Weighted cluster bounds for the two-orbital Kanamori model on the chain at n = 2

Spin-½ electrons move on an infinite one-dimensional lattice. Each site i also has a second orbital, labelled i′. The bonds are j–(j+1). Each site has two bonds.

  H = Σ_bonds [−t T_ij − t′ T_i′j′] + Σ_sites [(U/2) q_i² + (U₂/2) q_i′² + U′ q_i q_i′ − J_H(2 S_i·S_i′ + (1/2) q_i q_i′ − P_ii′)],

with T_ij = Σ_σ (c†_iσ c_jσ + h.c.), q_i = n_i − 1, S_i the spin at i and P_ij = c†_i↑ c†_i↓ c_j↓ c_j↑ + h.c. Here t = 1, t′ = 0.5, U = 6, U₂ = 6, U′ = 3 and J_H = 1.5. There are n = 2 electrons per site, and e is the ground-state energy per site. How well do clusters of 2 to 4 sites bound e from below?

Bounds are rounded outwards (lower ones down, upper ones up), and levels are rounded down unless marked “about”. Unless stated otherwise, gaps and percentages come from the printed numbers.

Single bonds. Sharing each site's terms equally among its bonds writes H as a sum of two-site operators h.
  1 per cell: h = −T_12 − 0.5 T_1′2′ + 1.5(q_1² + q_1′² + q_2² + q_2′²) + 1.125(q_1 q_1′ + q_2 q_2′) − 1.5(S_1·S_1′ + S_2·S_2′) + 0.75(P_11′ + P_22′). With N = 0 to 8 electrons the lowest levels are 8.25, 4.625, 3.375 − 0.375√17 ≥ 1.8288, −0.1860, −1.7136, −0.1860, 3.375 − 0.375√17 ≥ 1.8288, 4.625 and 8.25.
The minima add, so e ≥ −1.7136.

Upper bounds come from trial states. Uncorrelated sites, filled at random so as to minimize just the on-site terms, have energy −0.75. A Hartree–Fock state in a doubled cell (local spins up to 0.49 per orbital, hardly any net spin) gives e ≤ −1.0773. Matrix-product states of bond dimension 16, 40 and 100 give e ≤ −1.1259, −1.1368 and −1.1384. A gap is the distance from a lower bound to −1.1384, relative to the energy −0.75 + 1.1384 = 0.3884 gained over the uncorrelated sites.

Anderson's clusters. Averaging a ground state over the lattice's symmetries keeps its energy and gives equivalent terms equal means. So if a cluster operator h has the same total coefficient, for each type of term, as one cell of H, then e = ⟨h⟩, which is at least the lowest level λ of h over all sectors of particle number and Sᶻ. Particle–hole symmetry makes a chemical potential unnecessary. A cluster's means refer to the lowest state of h, or to a mixture if there are several. The table gives the lower bound on e when each total is shared equally, and when the shares are optimized.
row | sites | bonds | largest sector | equal weights | optimized | gap | seconds
(a) | 0 1 2 | 2 | 400 | −1.3468 | −1.2117 | 19% | 0.3
(b) | 0 1 2 3 | 3 | 4900 | −1.2977 | −1.1744 | 9.3% | 10
Optimized, (a) with 3 sites beats every equal-weight row.

Number the sites as listed, from 1. Row (a) has bonds 12 23. In its certificate, h is the sum over rows of the coefficient times the average of the operators.
operators | equal share | mean at equal shares (uncertified) | optimized coefficient, rounded
q_i², total 3:
  q_1², q_3² | 2/3 | 0.08 | 0.22
  q_2² | 1/3 | 0.15 | 2.78
q_i′², total 3:
  q_1′², q_3′² | 2/3 | 0.03 | 0.22
  q_2′² | 1/3 | 0.05 | 2.78
q_i q_i′, total 2.25:
  q_1 q_1′, q_3 q_3′ | 2/3 | −0.003 | 0.25
  q_2 q_2′ | 1/3 | −0.01 | 2
S_i·S_i′, total −3:
  S_1·S_1′, S_3·S_3′ | 2/3 | 0.22 | −0.39
  S_2·S_2′ | 1/3 | 0.19 | −2.61
P_ii′, total 1.5:
  P_11′, P_33′ | 2/3 | −0.002 | 0.16
  P_22′ | 1/3 | −0.004 | 1.34
The terms that leave no choice add −(T_12 + T_23)/2 − 0.5(T_1′2′ + T_2′3′)/2.
With 0, 1, 2, … electrons the lowest levels are about 8.25, 3.36, −0.15, −0.64, −0.93, −1.08, −1.212, −1.08, −0.93, −0.64, −0.15, 3.36, 8.25. The proved minimum gives e ≥ −1.2117. Equal weights let ⟨q_2²⟩ exceed ⟨q_1²⟩ by 0.07, and the optimum brings both to about 0.10.

Reweighting (a) gains 0.1351, or 65% of its gap at equal weights. By the unrounded bounds of separate runs, reweighting only q_i² with q_i′² gives 71% of that gain, only S_i·S_i′ gives 28%, only q_i q_i′ gives 1% and only P_ii′ gives 1%. Reweighting all but q_i² with q_i′² gives 29%, all but S_i·S_i′ gives 93%, all but q_i q_i′ gives 94% and all but P_ii′ gives 99%.

The gap 0.0733 of (a) splits among the terms of H by the difference of their uncertified means:
term | coefficient per site | mean in the bound | in the best trial state | part of the gap
T_ij | −1 | 0.7372 | 0.5881 | 0.1491
T_i′j′ | −0.5 | 0.4003 | 0.3320 | 0.0342
q_i² | 3 | 0.0958 | 0.0742 | −0.0648
q_i′² | 3 | 0.0303 | 0.0231 | −0.0216
q_i q_i′ | 2.25 | −0.0033 | −0.0014 | 0.0043
S_i·S_i′ | −3 | 0.2139 | 0.2239 | −0.0300
P_ii′ | 1.5 | −0.0023 | −0.0009 | 0.0021

Result: −1.1744 ≤ e ≤ −1.1384, a gap of 9.3%. The lower bound comes from row (b), by a separate certificate that is not shown. The best mean-field energy found, −1.0773, is too high by 0.0611 to 0.0971.